He₂³⁺ at a bond length of 3 in a trap, lowest πu state: a lower bound from the local energy, built term by term

An electron moves around two fixed nuclei on the z axis: A, of charge 2, at z = −1.5, and B, of charge 2, at z = 1.5. Its distances are a from A, b from B and r from the origin. A harmonic trap of frequency 1.5 is centred on the origin. E is the lowest level with angular momentum 1 about the z axis. In atomic units, without the constant Coulomb energy between A and B,
  H = −∇²/2 + V, with V = −2/a − 2/b + 9r²/8.
A large variational calculation gives E ≈ 1.41936 (computed). The task is to prove a lower bound without a basis set.

Use the prolate spheroidal coordinates λ = (a + b)/3 and μ = (a − b)/3, and let p = λ² − μ², so that λ ≥ 1, −1 ≤ μ ≤ 1 and V = 81(−1 + λ² + μ²)/32 − 8λ/(3p). The lowest state is unique and has no nodes beyond those that its symmetry forces, so it is χ times a function of λ and μ that is even in μ, where χ = x + iy. As ∇²χ = 0, ∇²(χf) = χΔf, where Δf = ∇²f + 2∇χ·∇f/χ. Then
  |∇λ|² = 4(λ² − 1)/(9p), |∇μ|² = 4(1 − μ²)/(9p), ∇λ·∇μ = 0, Δλ = 16λ/(9p), Δμ = −16μ/(9p).

The local energy of φ = χ exp(−S) is
  W = Hφ/φ = V + ΔS/2 − |∇S|²/2.
For any state ψ of this form, integration by parts gives ⟨ψ|H − W|ψ⟩ = ∫|∇ψ − ψ∇φ/φ|²/2 ≥ 0, so E ≥ inf W (Barta's inequality). Here S must be finite inside the region. It may have cusps, but no kink across a surface, which would add a delta function to W. W is concave in the coefficients of S, so optimizing them is a convex problem with one constraint for each configuration, and only a few constraints are active. Adding a multiple of f to S changes W at the rate Δf/2 − ∇S·∇f. It can raise the best bound by at most its coefficient times the sum of these rates, weighted by the active constraints' Lagrange multipliers. Limits are for ε → 0⁺. Where W diverges, the constraint is that its leading coefficient is not negative, and the rates are those of that coefficient. The rates use the printed coefficients. Multipliers and optimized values are only computed. The multipliers add up to 1, apart from those where W diverges, and negligible ones are left out. “Proved” means that W ≥ the bound, with its denominators cleared, was verified rigorously for all configurations by Bernstein subdivision. Proved bounds are rounded down, and the gaps and their percentages come from the bounds and E as printed.

Start with S = αλ, for which
  W = −2α²(λ² − 1)/(9p) + 81(−1 + λ² + μ²)/32 + 8(α − 3)λ/(9p).
With α = 5, E ≥ 0.83 is proved, which leaves a gap of 0.59 to the computed E.
At the optimum, the active constraint is:
  (1) λ = 1.234, μ = 0 (in the midplane): multiplier 1
Constraint (1) lies on μ = 0, where
  W = −2α²(λ² − 1)/(9λ²) + 8(α − 3)/(9λ) + 81(λ² − 1)/32.

Each new term comes from a scan of simple ones, with constants sized from the variational wave function. Every candidate in turn is added, with all the coefficients roughly optimized, and one is picked by how much of the gap it closes, with a penalty for a long Δf. The other candidates shown are sampled afterwards, favouring those that gain, but leaving out any that beat it or nearly tie. Pairs of the candidates shown are tried too, though some may be skipped. A pair is kept only if it looks clearly better than those tried that include the term picked and have no tiny coefficient. The search also tries dropping a term that it added earlier, or changing any constant in it. These tries are reported only when they are adopted.

Round 1. About 35 candidates are tried for a term βf, including these:
  f = 1/(4 + μ) + 1/(4 − μ), Δf = (16μ/(4 + μ)² + 8(1 − μ²)/(4 + μ)³ − 16μ/(4 − μ)² + 8(1 − μ²)/(4 − μ)³)/(9p).
  f = ln(0.5 + λ²μ²), Δf = −16(2λ²μ² − 1)/(9(1 + 2λ²μ²)²).
  f = μ⁶, Δf = 8(5μ⁴ − 9μ⁶)/(3p).
  f = λ/(3 + λ), Δf = (16λ/(3 + λ) + 8(1 − 3λ²)/(3 + λ)² + 8(λ³ − λ)/(3 + λ)³)/(9p).
  f = μ⁴/λ², Δf = 8(2μ²/λ² − μ⁴/λ⁴ − 5μ⁴/λ²)/(3p).
  f = λ², Δf = 8(5λ² − 1)/(9p).
  f = 1/(2 + μ) + 1/(2 − μ), Δf = (16μ/(2 + μ)² + 8(1 − μ²)/(2 + μ)³ − 16μ/(2 − μ)² + 8(1 − μ²)/(2 − μ)³)/(9p).
The rates are left out, because not all their weighted sums are reliable.
With all the coefficients optimized again:
  f | best β | bound
  1/(4 + μ) + 1/(4 − μ) | 13 | 0.98
  ln(0.5 + λ²μ²) | 0.31 | 1.07
  μ⁶ | no gain (meaning under about 1% of what is left to gain)
  λ/(3 + λ) | −35 | 1.07
  μ⁴/λ² | no gain
  λ² | 1.5 | 1.09
  1/(2 + μ) + 1/(2 − μ) | 1.0 | 0.94
Keep λ², so that S = αλ + βλ².
With β = 1.5 and α = 1.22, E ≥ 1.08 is proved, which leaves a gap of 0.34.
At the optimum, the active constraints are:
  (1) λ = 1.316, μ = 0 (in the midplane): multiplier 0.75
  (2) λ = 1, μ = 0 (between A and B, in the midplane): W = 8α/9 + 16β/9 − 8/3, multiplier 0.25

Round 2. About 25 candidates are tried for a term γf, including these:
  f = μ²/λ, Δf = 8(1/λ − μ²/λ³ − 6μ²/λ)/(9p).
  f = μ⁴/λ².
  f = μ²/λ², Δf = 8(1/λ² − 3μ²/λ⁴ − 6μ²/λ²)/(9p).
  f = μ², Δf = 8(1 − 5μ²)/(9p).
With all the coefficients optimized again:
  f | rates at (1), (2) | weighted sum | best γ | bound
  μ²/λ | 0.20, 0.44 | 0.26 | 0.38 | 1.19
  μ⁴/λ² | 0, 0 | 0 | no gain
  μ²/λ² | 0.15, 0.44 | 0.22 | 0.29 | 1.15
  μ² | 0.26, 0.44 | 0.31 | 0.57 | 1.26
Keep μ², so that S = αλ + βλ² + γμ².
With γ = 0.567, β = 1.54 and α = 1.06, E ≥ 1.257 is proved, which leaves a gap of 0.16.
At the optimum, the active constraints are:
  (1) λ = 1.32, μ = 0 (in the midplane): multiplier 0.87
  (2) λ = 1, μ = 0 (between A and B, in the midplane): W = 8α/9 + 16β/9 + 4γ/9 − 8/3, multiplier 0.13
  (3) λ = 1 + ε, μ = 1 (at B): εW → 4α/9 + 8β/9 − 8γ/9 − 4/3, multiplier 0.32

Round 3. About 20 candidates are tried for a term δf, including these:
  f = ln(0.5 + λ²μ²).
  f = 1/(2 + μ) + 1/(2 − μ).
  f = ln(0.2 + λ²μ²), Δf = −40(5λ²μ² − 1)/(9(1 + 5λ²μ²)²).
  f = μ⁶.
With all the coefficients optimized again:
  f | rates at (1), (2), (3) | weighted sum | best δ | bound
  ln(0.5 + λ²μ²) | 0.89, 0.89, 0 | 0.89 | 0.22 | 1.305
  1/(2 + μ) + 1/(2 − μ) | 0.064, 0.11, −0.40 | −0.058 | −3.0 | 1.417
  ln(0.2 + λ²μ²) | 2.2, 2.2, 0 | 2.2 | 0.070 | 1.317
  μ⁶ | 0, 0, −2.7 | −0.86 | −0.29 | 1.399
Keep 1/(2 + μ) + 1/(2 − μ), so that S = αλ + βλ² + γμ² + δ(1/(2 + μ) + 1/(2 − μ)).
With δ = −3, γ = 1.836, β = 1.565 and α = 0.922, E ≥ 1.417 is proved, which leaves a gap of 0.0024.
At the optimum, the active constraints are:
  (1) λ = 1.324, μ = 0.28 (1.6 from B): multiplier 0.694
  (2) λ = 1, μ = 0.28 (between A and B, 1.1 from B): multiplier 0.24
  (3) λ = 1.32, μ = 0.8 (0.78 from B): multiplier 0.06
  (4) λ = 1, μ = 0.8 (between A and B, 0.30 from B): multiplier 0.006
Constraint (2) lies on λ = 1, where
  W = 4γ/9 + 81μ²/32 + 8(α + 2β − 3)/(9(1 − μ²)) − 16γμ²/(9(1 − μ²)) + 8δμ/(9(1 − μ²)(2 + μ)²) − 8δμ/(9(1 − μ²)(2 − μ)²) + 4δ/(9(2 + μ)³) + 4δ/(9(2 − μ)³) − 2(2γμ − δ/(2 + μ)² + δ/(2 − μ)²)²/9.

Round 4. About 17 candidates are tried for a term ηf, including these:
  f = μ²/(0.5 + λ), Δf = (8(1 − 5μ²)/(0.5 + λ) − 16λμ²/(0.5 + λ)² + 8μ²(λ² − 1)/(0.5 + λ)³)/(9p).
  f = μ⁶.
  f = μ²/λ².
  f = μ²/(3 + λ), Δf = (8(1 − 5μ²)/(3 + λ) − 16λμ²/(3 + λ)² + 8μ²(λ² − 1)/(3 + λ)³)/(9p).
  f = 1/λ, Δf = −8(1/λ³ + 1/λ)/(9p).
  f = 1/λ², Δf = −8(3/λ⁴ + 1/λ²)/(9p).
With all the coefficients optimized again:
  f | rates at (1), (2), (3), (4) | weighted sum | best η | bound
  μ²/(0.5 + λ) | 0.054, 0.064, −0.53, −3.1 | 0.0024 | no gain
  μ⁶ | 0.020, 0.035, −0.73, −2.2 | −0.035 | −0.0068 | 1.41725
  μ²/λ² | 0.0821, −0.00517, −0.235, −6.76 | 0.0011 | no gain
  μ²/(3 + λ) | 0.0201, 0.0318, −0.254, −0.998 | 0.00035 | no gain
  1/λ | 0.26, −0.96, 0.39, −2.5 | −0.042 | −0.060 | 1.41881
  1/λ² | 0.46, −1.9, 0.69, −4.9 | −0.12 | −0.018 | 1.41875
Keep 1/λ, so that S = αλ + βλ² + γμ² + δ(1/(2 + μ) + 1/(2 − μ)) + η/λ.
With η = −0.06, δ = −2.99, γ = 1.8335, β = 1.604 and α = 0.787, E ≥ 1.4188 is proved, which leaves a gap of 0.00056.
At the optimum, the active constraints are:
  (1) λ = 1.128, μ = 0.28 (1.3 from B): multiplier 0.58
  (2) λ = 1.441, μ = 0.28 (1.7 from B): multiplier 0.38
  (3) λ = 1.13, μ = 0.8 (0.50 from B): multiplier 0.04

Round 5. About 15 candidates are tried for a term ζf, including these:
  f = ln(0.2 + λ²μ²).
  f = ln(λ² + μ²), Δf = 8(2 + 3λ² + 3μ²)/(9(λ² + μ²)²).
  f = μ⁶.
  f = μ²/λ.
  f = 1/(1 + λ + μ) + 1/(1 + λ − μ), Δf = (16(μ − λ)/(1 + λ + μ)² + 8(λ² − μ²)/(1 + λ + μ)³ − 16(λ + μ)/(1 + λ − μ)² + 8(λ² − μ²)/(1 + λ − μ)³)/(9p).
One more from the sample is left out, because its weighted sum of rates is unreliable.
With all the coefficients optimized again:
  f | rates at (1), (2), (3) | weighted sum | best ζ | bound
  ln(0.2 + λ²μ²) | −0.25, −1.1, −2.1 | −0.65 | −0.00012 | 1.41888
  ln(λ² + μ²) | 0.636, −0.963, −0.338 | −0.011 | no gain
  μ⁶ | 0.027, 0.016, −1.3 | −0.030 | −0.0071 | 1.41898
  μ²/λ | 0.0816, 0.0780, −2.07 | −0.0058 | no gain
  1/(1 + λ + μ) + 1/(1 + λ − μ) | −0.13, 0.28, −0.92 | −0.0058 | no gain
Keep μ⁶, so that S = αλ + βλ² + γμ² + δ(1/(2 + μ) + 1/(2 − μ)) + η/λ + ζμ⁶.
With ζ = −0.007, η = −0.06, δ = −2.94, γ = 1.82089, β = 1.604 and α = 0.7869, E ≥ 1.41895 is proved, which leaves a gap of 0.00041.

In all, S = 0.7869λ + 1.604λ² + 1.82089μ² − 2.94(1/(2 + μ) + 1/(2 − μ)) − 0.06/λ − 0.007μ⁶
gives E ≥ 1.41895. The gap is 0.070% of the first one. Optimized, all the terms give 1.41898, and leaving out one that was added earlier would give:
  without λ²: 1.334
  without μ²: 1.376
  without 1/(2 + μ) + 1/(2 − μ): 1.4004
  without 1/λ: 1.4172